Barta's bound for the XY model on a 12-site fragment of the face-centred cubic lattice

For 12 spins 1/2, H = Σ (−SᵢˣSⱼˣ − SᵢʸSⱼʸ) over 25 bonds: 1–4, 1–5, 1–8, 1–10, 2–5, 2–6, 2–8, 2–9, 2–11, 3–6, 3–7, 3–9, 3–12, 4–10, 5–8, 5–10, 5–11, 6–9, 6–11, 6–12, 7–12, 8–10, 8–11, 9–11, 9–12. Bound the lowest energy E with total Sᶻ = 0, and the step from E to the lowest energy with Sᶻ = 1.

Bounds are rounded outwards (lower ones down, upper ones up) unless marked “about”, and the stars' minima are rounded down. Errors and the step's range come from the printed bounds.

Every exchange element is −1/2, though the graph has odd loops, so E ≥ min Hψ/ψ for any ψ > 0 on the 924 configurations with 6 spins down. If a counts antiparallel bonds, ψ = 1 has Hψ/ψ = −0.5a. As a is at most 20 and averages 25×2×6×6/(12×11) = 150/11, −10 ≤ E ≤ −6.818.

Take ψ = tᵃ with t = 1.11. Exchanging an antiparallel bond's spins adds −½t^(the change in a) to the diagonal energy. The worst configuration at each a:
a | configurations | down spins of the worst | Hψ/ψ
20 | 2 | {4…9} | −½(4t⁻² + 8t⁻³ + 8t⁻⁴) ≥ −7.183
18 | 8 | {3,4,5,6,8,9} | −½(t² + 1 + 2t⁻¹ + 6t⁻² + 4t⁻³ + 4t⁻⁴) ≥ −7.232
17 | 28 | {1,2,6,7,9,10} | −½(5 + 8t⁻¹ + 4t⁻²) ≥ −7.727
16 | 64 | {2…6,8} | −½(t² + t + 4 + 5t⁻¹ + 5t⁻²) ≥ −7.453
15 | 264 | {1,3,5,6,9,10} | −½(t² + 2t + 10 + 2t⁻¹) ≥ −7.627
14 | 232 | {2,4,5,6,7,11} | −½(4t² + 4t + 6) ≥ −7.685
13 | 84 | {1,2,3,5,7,8} | −½(6t² + 4t + 3) ≥ −7.417
12 | 108 | {2,4,5,7,8,11} | −½(4t⁴ + 2t² + 4t + 2t⁻²) ≥ −7.300
11 | 64 | {2,5,6,7,8,11} | −½(2t⁴ + 4t³ + 2t + 3) ≥ −6.864
10 | 24 | {1,3,5,7,8,10} | −½(4t⁴ + 2t³ + 3t² + 1) ≥ −6.752
9 | 28 | {1,2,5,7,8,10} | −½(4t⁴ + 4t² + 1) ≥ −6.001
8 | 10 | {2,5,6,8,9,11} | −½(8t³) ≥ −5.471
6 | 4 | {1,4,5,7,8,10} | −½(4t⁴ + 2t²) ≥ −4.269
5 | 4 | {1,2,4,5,8,10} | −½(4t⁴ + 1) ≥ −3.537
So E ≥ −7.727. Raising t worsens the row a = 14, and lowering it a = 17. Numerically, those values of a hold 27% and 7.8% of the true state's weight.

For comparison, a star of d bonds with Sᶻ = m has its lowest level at −Δ/4 − ½√((d+1)²/4 + (Δ² − 1)m²) if |m| ≤ (d − 1)/2, where Δ = 0 is the zz coupling. Its polarized states, at Δd/4, lie higher. H is half the sum of the stars of 2, 4 and 5 bonds around every site, with the minima −½√(1.5² − 1×0.5²), −½√(2.5² − 1×0.5²) and −6/4, so E ≥ ½(−2×0.708 − 4×1.225 − 6×1.5) = −7.658.

The eigenvector certifies −7.21514 ≤ E ≤ −7.21513. Barta's and Rayleigh's bounds, each optimized, with parameters counted after symmetry and errors relative to that upper end:
  tᵃ (1 parameter): −7.707 (6.8%) and −7.125 (1.2%)
  a factor per bond (6 parameters): −7.543 (4.5%) and −7.164 (0.71%)
  + pairs at distance 2 (9 parameters): −7.291 (1.1%) and −7.21460 (0.0073%)
  + all pairs (11 parameters): −7.252 (0.51%) and −7.21498 (0.0021%)
Rayleigh's best t is about 1.168, and at its unrounded value Barta's bound is about −8.2.

With 5 spins down, such functions give [−7.081, −7.03215]. So by them alone the step lies between −7.081 + 7.21498 = 0.13398 and −7.03215 + 7.252 = 0.21985. That sector's eigenvector certifies [−7.03232, −7.03231], and the two eigenvectors narrow the difference to [0.18281, 0.18283].